A two-dimensional donor with Rashba coupling, in an in-plane Zeeman field

In effective atomic units, H = ½p² + (σ_xp_y − σ_yp_x) − 0.1σ_x − 1/r, with Pauli matrices σ. Enclose E, the second level with even parity under x → −x combined with σ_x, in the 2D continuum.

Bounds are rounded outwards (lower ones down, upper ones up), and each ε up to which W ≥ 0 is proved is rounded down. Gaps and percentages come from the printed numbers.

Without the attraction, H₀ has the lowest band ½p² − √((p_y − 0.1)² + p_x²). At its minimum the spin lies along the field, and the energy is E₀ = −1²/2 − 0.1 = −0.6. Below, a label (m, spin) stands for its normalized projection on the mirror sector, so that m = 0 with ↑ has the spinor (|↑⟩ + |↓⟩)/√2.

Giving 0.195p² to the attraction puts its second level in this sector, n = 3/2, at −(2/9)/0.39. Then the band of H₀ − 0.195p² starts at −1²/1.22 − 0.1 = −561/610. Together, E ≥ −1.4895.

To prove E ≥ ε, show that H − ε has at most one negative eigenvalue. For a share t of the kinetic energy, write H − ε = [t(p² + λ²)/2 − 1/r] + W. The bracket is diagonal in the Sturmians, which are Coulomb functions with the common exponent λ and ⟨1/r⟩ = 1. Its entries are tλn − 1, with n = radial nodes + |m| + ½, so only the first few are negative. If W ≥ 0, then W ≥ WP(PWP)⁻¹PW for any projector P (Aronszajn), and with P on a few Sturmians that leaves a finite matrix.

Now P takes all Sturmians with n ≤ N. The upper bound is Rayleigh–Ritz's in the same shells, with its own λ, and both are checked in interval arithmetic.
N | functions | λ | t | lower | upper | gap/binding | seconds, given λ
3/2 | 4 | 1.5 | 0.35 | −1.27 | −0.32 | 1.9 | 0.01
5/2 | 9 | 1.5 | 0.3 | −1.152 | −1.038 | 0.23 | 0.01
9/2 | 25 | 1.5 | 0.274 | −1.0985 | −1.0918 | 0.014 | 0.01
13/2 | 49 | 1.5 | 0.27 | −1.09526 | −1.09494 | 6.5e-4 | 0.01
19/2 | 100 | 1.5 | 0.27 | −1.0951073 | −1.0951044 | 5.9e-6 | 0.02
27/2 | 196 | 1.5 | 0.27 | −1.0951060734 | −1.0951060692 | 8.5e-9 | 0.04
The binding energy obeys 0.4951060692 ≤ E₀ − E ≤ 0.4951060734, and relative gaps use its lower end. The earlier lower bound falls short of the best upper one by 80% (shared kinetic energy).

Keeping only the lowest angular momenta, at N = 13/2 and the same λ, with t searched afresh:
max abs(m) | its weight in ψ at N = 27/2 (uncertified) | lower | upper
0 | 0.0026 | −1.52 | −0.32
1 | 0.5405 | −1.25 | −0.90
2 | 0.4419 | −1.1015 | −1.0880
3 | 0.0147 | −1.09532 | −1.09480
4 | 2.3e-4 | −1.09526 | −1.09493

At N = 13/2 and λ = 1.5, a small t leaves more Sturmians with tλn < 1, and a large t makes W ≥ 0 fail sooner:
t | 1/(tλ) | W ≥ 0 is proved up to ε = | lower
0.03 | 22.2 | −0.6493 | none found
0.07 | 9.52 | −0.7164 | none found
0.1 | 6.67 | −0.7681 | −1.1048
0.27 | 2.47 | −1.0887 | −1.09526
0.54 | 1.23 | −1.7945 | −1.795

The best Ritz function's moments (uncertified) are ⟨1/r⟩ ≈ 0.767, ⟨r⟩ ≈ 1.65, ⟨σ_xp_y − σ_yp_x⟩ ≈ −1.37 and ⟨σ_x⟩ ≈ 0.276.

Other levels, bounded the same way:
sector | level | lower | upper | level − E ≥ | ≤
odd mirror parity | 1 | −2.80333 | −2.80331 | −1.70823 | −1.70820
even mirror parity | 1 | −2.96451 | −2.96449 | −1.86941 | −1.86938

Varying a factor on the coupling:
factor | E₀ | binding at least | at most
0.3 | −0.145 | 0.25458 | 0.25459
0.7 | −0.345 | 0.38455 | 0.38456
1 | −0.6 | 0.49510 | 0.49511
1.4 | −1.08 | 0.64018 | 0.64022